Zero-point energy of HAuCl⁻ with the exact kinetic energy

In HAuCl⁻, let ρ₁ and ρ₂ be the vectors from the central Au to H and Cl, in units of 1.588 and 2.407 Å, and θ the angle between them. Put uᵢ = 1/|ρᵢ|, zᵢ = 1 − uᵢ and d = cos θ + 1. With the commonest isotopes and the centre of mass removed, in cm⁻¹,

H = −6.633∇₁² − 0.08321∇₂² − (0.1842∇₁ + 0.1215∇₂)² + V₁ + V₂ + (6.633u₁² + 0.08321u₂²)(3050d + 670d²) + W,
V₁ = 162000z₁² − 70000z₁³ + 100000z₁⁶,
V₂ = 177000z₂² − 366000z₂³ + 60000000z₂⁶,
W = 36000z₁z₂.

The potential was fitted to B3LYP/def2-TZVPPD gradients near equilibrium, except for the sixth powers, which were added to keep each Vᵢ above most of its quadratic term. The rounded numbers define H. Bound the lowest of its levels E₀ ≤ E₁ ≤ … with zero angular momentum. All claims are about this model, not about experiment.

Bounds, including any figure marked "at least", are rounded outwards (lower ones down, upper ones up), and the coefficients of inequalities in the safe direction. Gaps and percentages come from the printed bounds.

Three steps lead to a solvable operator below H. The term with the sum of gradients is the central Au atom's kinetic energy, which is nonnegative and is dropped. By Sturm's theorem V₁ ≥ 132000z₁² and V₂ ≥ 145000z₂². And completing squares, 36000z₁z₂ ≥ −5880z₁² − 55200z₂².

At zero angular momentum ψ depends only on the lengths ρᵢ and on c = cos θ, and on ρ₁ρ₂ψ each −∇ᵢ² acts as −∂²/∂ρᵢ² + uᵢ²L², with L² = −∂_c(1 − c²)∂_c. What is left therefore separates, since both bonds see the same angular operator L² + 3050d + 670d². Its lowest levels λ are at least 77.81 and 234.31, as found in Legendre polynomials with the potential among high degrees replaced by its minimum.

Each bond is then a Kratzer problem k(−∂²/∂ρ² + λu²) + Dz², with levels D(1 − g/n²) for g = D/k and n = v + ½ + √(g + λ + ¼), v = 0, 1, …. For Au–H, k = 6.633 and D = 132000 − 5880 = 126120, so g ≈ 19014.0 and the lowest has n − √g ≈ 0.782759 and an energy of at least 1419.77. For Au–Cl, k = 0.08321 and D = 145000 − 55200 = 89800, so g ≈ 1079200 and the lowest has n − √g ≈ 0.537570 and an energy of at least 92.86. Adding the two bonds' energies at the same λ, for quanta (v₁, v₂, angular), gives E₀ ≥ 1512.63 from (0, 0, 0), E₁ ≥ 1685 from (0, 1, 0), E₂ ≥ 1856.87 from (0, 2, 0) and E₃ ≥ 2028.25 from (0, 3, 0) (200 ms).

That bound on E₀ is 169 under the best upper bound below, or 10% of E₀. In the best trial state below (uncertified), the central atom's kinetic energy accounts for 16 of it, the lowered stretching curves for 105 and the cross terms for 39; the other 9 is gained by relaxing the state.

Temple's inequality needs a bound on E₁ above E₀ ≈ 1682.0, and 1685 leaves a margin of only 3.0. Call the separable operator H₀. The levels of H₀ + t(H − H₀) rise with t, so a lower bound at one t holds at all larger t, and for H. If at some t a level's Ritz value is under the known bound on the next, Lehmann's method bounds that level and all lower ones from below. Starting from the separable state (0, 2, 0), with 520 functions (25 s):

t | known | Ritz value of the level beneath, at this t | new bounds
0.6 | E₂ ≥ 1856.87 | 1843.9 | E₁ ≥ 1843.9

Now take ρ₁^156.8 exp(−156ρ₁) ρ₂^1345.6 exp(−1344ρ₂) (1 − cos θ)^78 times a polynomial in ρ₁, ρ₂ and cos θ. All integrals are rational multiples of its norm (3.1 s). The Ritz energy ε is an upper bound, and with E₁ ≥ 1843.9 and the variance σ², Temple's lower bound is ε − σ²/(1843.9 − ε), provided that the denominator is positive.

degree | functions | ε | σ² | Temple's bound | gap/E₀
0 | 1 | 1684 | 3560 | 1661 | 1.4%
2 | 10 | 1682.2 | 982.5 | 1676.1 | 0.36%
4 | 35 | 1682.003 | 6.327 | 1681.963 | 0.0024%
6 | 84 | 1682.00183 | 0.06432 | 1682.00143 | 2.4×10⁻⁵%
8 | 165 | 1682.00183 | 0.0005051 | 1682.00181 | 1.2×10⁻⁶%

So 1682.00181 ≤ E₀ ≤ 1682.00183 for HAuCl⁻. The harmonic frequencies of this H are 2077.9, 528.2, 528.2 and 261.9, and half their sum, 1698.1, is too high by at least 16. The best state has ⟨z₁⟩ = 0.0115, ⟨z₂⟩ = 0.000768 and ⟨d⟩ = 0.013, uncertified.

Gaps and ratios use the printed bounds unless stated. Intermediate decimals and uncertified values are each rounded from full precision, but the half sum and the gain from relaxing use the printed ones. The final lower bound is the row of degree 8.